Casimir bounds for Fe₁₆ as a 2×8 grid

All 16 sites are Fe³⁺ (s = 5/2). H = Σ J Sᵢ·Sⱼ over 22 bonds (model values, cm⁻¹):
J = 10 on the path 1–2–…–8, the path 9–10–…–16, 1–9, 2–10, 3–11, 4–12, 5–13, 6–14, 7–15, 8–16
Bound E₀, the lowest of its 2.8×10¹² energies, by splitting H into solvable pieces.

Bounds, including those in the coupled state's steps, are rounded outwards (lower ones down, upper ones up). Gaps, the slack and its shares come from the printed numbers.

If H is a sum of pieces, E₀ is at least the sum of their lowest eigenvalues. S(A) sums the spins on the sites A, so S(A)² = Σ s(s+1) + 2Σ Sᵢ·Sⱼ. Two such spins of sizes a and b, coupled to c (written a ⊗ b → c), have S(A)·S(B) = [c(c+1) − a(a+1) − b(b+1)]/2. Images are under the 4 symmetries generated by (1 8)(2 7)(3 6)(4 5)(9 16)(10 15)(11 14)(12 13) and (1 9)(2 10)(3 11)(4 12)(5 13)(6 14)(7 15)(8 16).

Minimizing each bond, E₀ ≥ −22×10×(5/2)×(5/2 + 1) = −1925. That would need S₂·S(1,3,10) = −3×8.75 = −26.25, below its minimum −21.25.

A star is a site with some of its neighbours. A linear program shares the couplings among stars:
  5 S₂·S(1,3,10) ≥ −5×(5/2)×(15/2 + 1) = −106.25; likewise S₇·S(6,8,15), S₁₀·S(2,9,11) and S₁₅·S(7,14,16)
  5 S₃·S(2,4,11) ≥ −5×(5/2)×(15/2 + 1) = −106.25; likewise S₆·S(5,7,14), S₁₁·S(3,10,12) and S₁₄·S(6,13,15)
  5 S₄·S(3,5,12) ≥ −5×(5/2)×(15/2 + 1) = −106.25; likewise S₅·S(4,6,13), S₁₂·S(4,11,13) and S₁₃·S(5,12,14)
  5 S₁·S(2,9) ≥ −5×(5/2)×(5 + 1) = −75; likewise S₈·S(7,16), S₉·S(1,10) and S₁₆·S(8,15)
Pairs in several pieces get their full J: 2×5 = 10 on 1–2, 1–9, 2–3, 2–10, 3–4, 3–11, 4–5, 4–12 (and pairs equivalent by symmetry). So E₀ ≥ −4×106.25 − 4×106.25 − 4×106.25 − 4×75 = −1575. Bicliques such as S(1,10)·S(2,9) gain nothing.

Any state's mean energy bounds E₀ from above. A collinear state with 2, 4, 6, 8, 9, 11, 13, 15 down satisfies every bond and gives −22×62.5 = −1375. In a coupled state Sᵢ acts as gᵢS(A) (projection theorem), with g = 1 at first. Joining A to B adds the energy K times the product S(A)·S(B), where K = Σ J gᵢgⱼ over the bonds between them:
  Align S(1,3,12) to 15/2: g = 1/3.
  Align S(2,9,11) to 15/2: g = 1/3.
  Align S(8,15) to 5: g = 1/2.
  S(8,15) with S₁₆, 5 ⊗ 5/2 → 5/2: product (8.75 − 30 − 8.75)/2 = −15, K = 2×10×(1/2) = 10, energy −150; g scales by (30 − 15)/8.75 = 12/7 and −5/7.
  S₆ with S(8,15,16), 5/2 ⊗ 5/2 → 5: product (30 − 8.75 − 8.75)/2 = 6.25, K = 0, energy 0; g scales by 1/2 and 1/2.
  S(6,8,15,16) with S₇, 5 ⊗ 5/2 → 5/2: product (8.75 − 30 − 8.75)/2 = −15, K = 10×(1/2) + 2×10×(3/7) = 95/7, energy −1425/7; g scales by (30 − 15)/8.75 = 12/7 and −5/7.
  S(6,7,8,15,16) with S₁₃, 5/2 ⊗ 5/2 → 5: product (30 − 8.75 − 8.75)/2 = 6.25, K = 0, energy 0; g scales by 1/2 and 1/2.
  S(6,7,8,13,15,16) with S₁₄, 5 ⊗ 5/2 → 5/2: product (8.75 − 30 − 8.75)/2 = −15, K = 10×(3/7) + 10×(1/2) + 10×(18/49) = 635/49, energy −9525/49; g scales by (30 − 15)/8.75 = 12/7 and −5/7.
  S₄ with S(6,7,8,13,14,15,16), 5/2 ⊗ 5/2 → 5: product (30 − 8.75 − 8.75)/2 = 6.25, K = 0, energy 0; g scales by 1/2 and 1/2.
  S(4,6,7,8,13,14,15,16) with S₅, 5 ⊗ 5/2 → 5/2: product (8.75 − 30 − 8.75)/2 = −15, K = 10×(1/2) + 10×(18/49) + 10×(3/7) = 635/49, energy −9525/49; g scales by (30 − 15)/8.75 = 12/7 and −5/7.
  S(2,9,11) with S₁₀, 15/2 ⊗ 5/2 → 5: product (30 − 63.75 − 8.75)/2 = −21.25, K = 3×10×(1/3) = 10, energy −212.5; g scales by (63.75 − 21.25)/30 = 17/12 and −5/12.
  S(1,3,12) with S(2,9,10,11), 15/2 ⊗ 5 → 5/2: product (8.75 − 63.75 − 30)/2 = −42.5, K = 5×10×(1/3)×(17/36) = 425/54, energy < −334.49; g scales by (63.75 − 42.5)/8.75 = 17/7 and −10/7.
  S(1,2,3,9,10,11,12) with S(4…8,13,14,15,16), 5/2 ⊗ 5/2 → 0: product (0 − 8.75 − 8.75)/2 = −8.75, K = 2×10×(17/21)×(6/7) + 10×(36/49)×(17/21) = 6800/343, energy −8500/49.
So E₀ ≤ −150 − 1425/7 − 2×9525/49 − 212.5 − 334.49 − 8500/49 < −1462.8, with S = 0.

method | certified E₀ | relative gap to −1531.1
22 bonds | ≥ −1925.0 | 26%
+ 52 stars | ≥ −1575.0 | 2.9%
+ 7 bicliques | ≥ −1575.0 | 2.9%
+ mixtures of S(A)², S(B)², S(A)·S(B) on pairs, ≤ 6 connected sites, stars or bicliques (1 s) | ≥ −1575.0 | 2.9%
SDP, ⟨O†O⟩ ≥ 0 for O linear in the spins (36 moments, <0.1 s) | ≥ −1925.1 | 26%
SDP, O quadratic (1920 moments, 6 s) | ≥ −1533.8 | 0.18%
collinear | ≤ −1375.0 | 10%
coupled | ≤ −1462.8 | 4.5%
matrix-product state (80 multiplets kept, S = 0, 4 s) | ≤ −1531.1 | 0

Uncertified ⟨Sᵢ·Sⱼ⟩, averaged over images, in the matrix-product state (coupled state in brackets): −7.09 (−6.93) on 1–2, −7.52 (−7.09) on 1–9, −6.78 (−6.70) on 2–3, −6.91 (−6.76) on 2–10, −6.81 (−6.44) on 3–4, −6.98 (−6.56) on 3–11, −6.81 (−6.35) on 4–5, −6.97 (−6.25) on 4–12. The last split's slack, −1531.1 + 1575 = 43.9, divides among its pieces by how far their means in that state (from unrounded correlations) exceed their minima:
piece | mean | minimum | share with images
5 S₃·S(2,4,11) | −102.85 | −106.25 | 31%
5 S₄·S(3,5,12) | −102.95 | −106.25 | 30%
5 S₂·S(1,3,10) | −103.9 | −106.25 | 21%
5 S₁·S(2,9) | −73.1 | −75 | 17%
Rounding makes the shares total 99%.